H₂⁺ at a bond length of 4 in a spheroidal cavity, lowest πu state: a two-sided bound from Temple's inequality, and the terms that raise the lower bound

An electron moves around two fixed nuclei on the z axis: A, of charge 1, at z = −2, and B, of charge 1, at z = 2. Its distances are a from A and b from B. A hard wall confines it to a + b ≤ 20. E is the lowest level with angular momentum 1 about the z axis. In atomic units, without the constant Coulomb energy between A and B,
  H = −∇²/2 + V, with V = −1/a − 1/b.
The task is to bound E from both sides, without a basis set. Proved bounds are rounded outwards at each step, starting from unrounded values. The window and the final percentages come from the printed energies, and a number after “at most” is rounded up.

Use the prolate spheroidal coordinates λ = (a + b)/4 and μ = (a − b)/4, and let p = λ² − μ², so that 1 ≤ λ ≤ 5, −1 ≤ μ ≤ 1 and V = −λ/p. The lowest state is unique and has no nodes beyond those that its symmetry forces, so it is χ times a function of λ and μ that is even in μ, where χ = x + iy. As ∇²χ = 0, ∇²(χf) = χΔf, where Δf = ∇²f + 2∇χ·∇f/χ. Then
  |∇λ|² = (λ² − 1)/(4p), |∇μ|² = (1 − μ²)/(4p), ∇λ·∇μ = 0, Δλ = λ/p, Δμ = −μ/p.

Let E₁ be the next level among states of this form, or the start of their continuum if there is none. On these states (H − E)(H − E₁) ≥ 0, as no level lies between. For a trial state with mean ⟨H⟩ < E₁ and variance σ² = ⟨H²⟩ − ⟨H⟩², that gives
  ⟨H⟩ − σ²/(E₁ − ⟨H⟩) ≤ E ≤ ⟨H⟩ (Temple's inequality).
E₁ may be replaced by a proved lower bound that is still above ⟨H⟩, but not by a variational estimate, which is too high. So first bound E₁ from below.

Share the kinetic energy between K = −κ∇²/2 − 1/a − 1/b and L = −η²∇²/2, with κ + η² = 1.
Take K first, without the wall. In every state of this symmetry ⟨1/a⟩ = ⟨1/b⟩, so both nuclei may be put at A. Dropping the condition on parity can then only lower each level. The result is hydrogen-like, with levels −2/(κn²), and among all states with this angular momentum about the axis there is one with n = 2 below those with n = 3. So its two lowest levels are at least K₀ = −1/(2κ) and K₁ = −2/(9κ).
Now take L. The spheroid lies inside a sphere of radius 10, which has lower levels. The kinetic energy's levels are η²j²/200, where for the two lowest of this symmetry j is the first zero of the Bessel function of order 3/2 (j² > 20.19) or 7/2 (j² > 48.83). So its two lowest levels are at least L₀ = 0.1009η² and L₁ = 0.2441η².
By Weyl's inequality, E₁ is at least K₁ + L₀ and at least K₀ + L₁. Scan η from 0 to 0.95 in steps of 0.05. Some of the results, including the best, are:
  η | K₁ + L₀ | K₀ + L₁
  0 | −0.223 | −0.500
  0.3 | −0.236 | −0.528
  0.6 | −0.311 | −0.694
  0.9 | −1.088 | −2.434
The best is η = 0, which proves E₁ ≥ −0.223.

So use E₁ ≥ −0.223. Now take ψ = χwP exp(−S), where w = 5 − λ vanishes on the wall. For any function g,
  H(χg exp(−S)) = χ(Wg + ∇S·∇g − Δg/2) exp(−S), with W = V + ΔS/2 − |∇S|²/2.
The variance is the mean square of Hψ/ψ − ⟨H⟩, the deviation of the local energy. Each round shows how much of it lies in a few regions, but chooses its term by scanning a fixed list of 13 terms for P and 3 for S, with S limited to three terms in all. A constant in a denominator is tried at two values, and the better is used. Terms are ranked by the lower bound that they give. The best term, one of the next four, the one with the lowest ⟨H⟩ and a few drawn at random are shortlisted and optimized more thoroughly, and the best of them is kept. A large variational calculation, which is no part of the proof, is done first to set the regions and the constants, to measure gains and to judge when to stop.
The tables below are only computed. Those of the shortlists use unrounded values, and leave out near-ties with the best. For each state that is kept, P is optimized again after S is rounded, and ⟨H⟩ and σ² are enclosed by quadrature with rigorous error bounds.

Start with S = 1.2λ and P = 1.
Then ⟨H⟩ ≈ −0.348158 and σ² ≤ 0.00125. Temple's correction is at most 0.00125/0.125 ≤ 0.0100, which proves −0.35816 ≤ E ≤ −0.34815.

Round 1. Of four regions, which may overlap, those with the most variance are:
  region | probability | share of σ² | mean deviation there
  min(a, b) < 1.7 | 7% | 57% | −0.07
  λ < 1.31 | 8% | 38% | −0.003
  λ > 3.03 | 6% | 12% | −0.025
With all the parameters optimized again for each shortlisted term:
  term | its coefficient | ⟨H⟩ | σ² | lower bound
  μ² in S | −0.28 | −0.349648 | 1.63×10⁻⁴ | −0.35093
  1/(1 + λ + μ) + 1/(1 + λ − μ) in P | −9.2 | −0.349267 | 4.86×10⁻⁴ | −0.35311
  μ² in P | 0.32 | −0.349643 | 1.68×10⁻⁴ | −0.35097
  λ³ in P | 0.0082 | −0.348437 | 0.00113 | −0.35746
Keep μ² in S. Rounded, S = 1.22λ − 0.28μ² and P = 1.
Then ⟨H⟩ ≈ −0.349676 and σ² ≤ 1.60×10⁻⁴. Temple's correction is at most 1.60×10⁻⁴/0.126 ≤ 0.00127, which proves −0.35095 ≤ E ≤ −0.34967.

Round 2. Of four regions, which may overlap, those with the most variance are:
  region | probability | share of σ² | mean deviation there
  λ < 1.31 | 8% | 1% | 0.0018
  λ > 3.03 | 6% | 94% | −0.030
  μ² < 0.0034 | 8% | 8% | 0.001
With all the parameters optimized again for each shortlisted term:
  term | its coefficient | ⟨H⟩ | σ² | lower bound
  λμ⁴ in P | no gain (meaning under about 1% of what is left to gain)
  1/λ in P | no gain
  λ³ in P | 0.0052 | −0.350010 | 8.35×10⁻⁵ | −0.35067
  λ² in S | −0.032 | −0.350011 | 9.11×10⁻⁵ | −0.35073
  μ⁴ in P | no gain
  λ² in P | 0.018 | −0.349850 | 1.26×10⁻⁴ | −0.35084
Keep λ³ in P, although λ² in S gives a lower ⟨H⟩. Rounded, S = 1.26λ − 0.28μ² and P = 1 + 0.005λ³.
Then ⟨H⟩ ≈ −0.3499930 and σ² ≤ 8.64×10⁻⁵. Temple's correction is at most 8.64×10⁻⁵/0.126 ≤ 6.86×10⁻⁴, which proves −0.350680 ≤ E ≤ −0.349993.

Round 3. Of four regions, which may overlap, those with the most variance are:
  region | probability | share of σ² | mean deviation there
  λ < 1.31 | 8% | 9% | 0.0074
  λ > 3.03 | 7% | 85% | −0.009
  μ² < 0.0034 | 8% | 8% | 0.0015
With all the parameters optimized again for each shortlisted term:
  term | its coefficient | ⟨H⟩ | σ² | lower bound
  1/(5 + λ) in P | −9.9 | −0.3501150 | 4.19×10⁻⁶ | −0.350148
  1/λ in P | −0.11 | −0.3500174 | 7.09×10⁻⁵ | −0.350576
  λ² in P | −0.077 | −0.3501108 | 1.29×10⁻⁵ | −0.350212
  μ⁶ in P | −0.0085 | −0.3500114 | 8.25×10⁻⁵ | −0.350661
Keep 1/(5 + λ) in P. Rounded, S = 0.8λ − 0.287μ² and P = 1 − 0.0023λ³ − 9.87/(5 + λ).
Then ⟨H⟩ ≈ −0.35011398 and σ² ≤ 4.43×10⁻⁶. Temple's correction is at most 4.43×10⁻⁶/0.127 ≤ 3.49×10⁻⁵, which proves −0.3501489 ≤ E ≤ −0.3501139.

Round 4. Of four regions, which may overlap, those with the most variance are:
  region | probability | share of σ² | mean deviation there
  min(a, b) < 1.7 | 8% | 19% | −0.0012
  λ < 1.31 | 8% | 16% | 0.0002
  λ > 3.03 | 7% | 45% | −0.0019
With all the parameters optimized again for each shortlisted term:
  term | its coefficient | ⟨H⟩ | σ² | lower bound
  λ² in S | −0.0074 | −0.35011516 | 3.80×10⁻⁶ | −0.3501451
  λμ⁴ in P | 0.0023 | −0.35011448 | 3.82×10⁻⁶ | −0.3501445
  μ⁴ in S | 0.012 | −0.35011573 | 3.11×10⁻⁶ | −0.3501402
  μ⁶ in P | 0.0043 | −0.35011554 | 3.33×10⁻⁶ | −0.3501418
Keep μ⁴ in S. Rounded, S = 0.803λ − 0.3μ² + 0.013μ⁴ and P = 1 − 0.00235λ³ − 9.9/(5 + λ).
Then ⟨H⟩ ≈ −0.35011564 and σ² ≤ 3.14×10⁻⁶. Temple's correction is at most 3.14×10⁻⁶/0.127 ≤ 2.48×10⁻⁵, which proves −0.3501405 ≤ E ≤ −0.3501156.
In one more round, the best term closes less than a fifth of the gap from the last table's best bound to the large calculation's E, so stop here.

The window is 2.5×10⁻⁵ wide. The large variational calculation gives E ≈ −0.3501174 and E₁ ≤ −0.123 (computed). So 93% of the window lies below E, and a better bound on E₁ could cut Temple's correction by at most 45%.